Casimir bounds for a Heisenberg magnet on the infinite square lattice with pendant sites

Site i has spin sᵢ and spin vector Sᵢ (ħ = 1), for which its name also stands. Letters name the sites of a cell, subscripts give the cell's coordinates, and H is the sum of h over all translations. Enclose the ground-state energy per cell, e₀, for
  (a) h = 2a₀₀·a₁₀ + 2a₀₀·a₀₁ + a₀₀·b₀₀, with spin 1/2 on site a; 5/2 on site b
  (b) h = 3a₀₀·a₁₀ + 3a₀₀·a₀₁ + 2a₀₀·b₀₀, with all spins 3/2
  (c) h = a₀₀·a₁₀ + a₀₀·a₀₁ + a₀₀·b₀₀, with all spins 2

Bounds are rounded outwards (lower ones down, upper ones up). Percentages come from the rounded numbers as printed.

(a) Giving each term its own lowest eigenvalue, e₀ ≥ −19/4. Larger blocks can do better, and the addition of angular momenta solves some of them. Translates of a term count as the same term.

If the spins of two groups of sites add up to p ≥ q, the scalar product of their spin vectors is at least −q(p + 1). Allowing stars (a site with some of its neighbours), write h as the sum of the left sides in
  a₁₁·(a₁₀ + a₀₁ + b₁₁ + a₂₁ + a₁₂) ≥ −(1/2)·(11/2) = −11/4
The shared terms add up: 1·2 = 2 for a₀₀·a₀₁, a₀₀·a₁₀. So e₀ ≥ −11/4 = −2.75. Allowing bipartite blocks (two groups with every bond between them) gains nothing.

For an upper bound, take the state, repeated under the translations (x, y) with x + y even, with
  b₀₀ + a₀₁ (spin 3) and a₀₀ coupled to spin 5/2 up, with scalar product −2 and ⟨a₀₀ᶻ⟩ = −5/14, ⟨b₀₀ᶻ⟩ = 50/21, ⟨a₀₁ᶻ⟩ = 10/21
  b₁₀ᶻ = −5/2
In a group of sites at its largest spin p, Sᵢ acts as sᵢ/p times the group's spin, and an inner bond gives sᵢsⱼ. The moments follow from a rule: if spins p and q are coupled to total spin S with Sᶻ = S, the first has the mean z component [S(S+1) + p(p+1) − q(q+1)]/(2S + 2). A bond between separate factors of the state gives ⟨Sᵢᶻ⟩⟨Sⱼᶻ⟩. Two cells give e₀ ≤ [2·(−5/14)·(10/21) + 2·(−1/3) − 5/3 + 2·(10/21)·(−5/14) + 2·(10/21)·(−5/14) + (10/21)·(−5/2)]/2 = −334/147 ≤ −2.2721.

Hence −2.75 ≤ e₀ ≤ −2.2721, a gap of 21% of the trial energy's depth below the spectrum's mean (at 0).

(b) Term by term, e₀ ≥ −30.

Allowing stars, write h as the sum of the left sides in
  (1/2)a₀₀·b₀₀ ≥ −(1/2)·(3/2)·(5/2) = −15/8
  (3/2)a₁₁·(a₁₀ + a₀₁ + b₁₁ + a₂₁ + a₁₂) ≥ −(3/2)·(3/2)·(17/2) = −153/8
Here 1/2 + 3/2 = 2 for a₀₀·b₀₀; (3/2)·2 = 3 for a₀₀·a₀₁, a₀₀·a₁₀. So e₀ ≥ −21. Allowing bipartite blocks gains nothing.

For an upper bound, take the state, repeated under the translations (x, y) with x + y even, with
  a₀₀ᶻ = b₁₀ᶻ = −3/2, a₁₀ᶻ = b₁₁ᶻ = 3/2
Two cells give e₀ ≤ [3·(−3/2)·(3/2) + 3·(−3/2)·(3/2) + 2·(−3/2)·(3/2) + 3·(3/2)·(−3/2) + 3·(3/2)·(−3/2) + 2·(3/2)·(−3/2)]/2 = −18.

Hence −21 ≤ e₀ ≤ −18, a gap of 17% of the trial energy's depth below the spectrum's mean (at 0).

(c) Term by term, e₀ ≥ −18.

Allowing stars, write h as the sum of the left sides in
  (1/2)a₀₀·b₀₀ ≥ −(1/2)·2·3 = −3
  (1/2)a₁₁·(a₁₀ + a₀₁ + b₁₁ + a₂₁ + a₁₂) ≥ −(1/2)·2·11 = −11
Here 1/2 + 1/2 = 1 for a₀₀·b₀₀; (1/2)·2 = 1 for a₀₀·a₀₁, a₀₀·a₁₀. So e₀ ≥ −14. Allowing bipartite blocks gains nothing.

For an upper bound, take the state, repeated under the translations (x, y) with x + y even, with
  a₀₀ᶻ = b₁₀ᶻ = −2, a₁₀ᶻ = b₁₁ᶻ = 2
Two cells give e₀ ≤ [(−2)·2 + (−2)·2 + (−2)·2 + 2·(−2) + 2·(−2) + 2·(−2)]/2 = −12.

Hence −14 ≤ e₀ ≤ −12, a gap of 17% of the trial energy's depth below the spectrum's mean (at 0).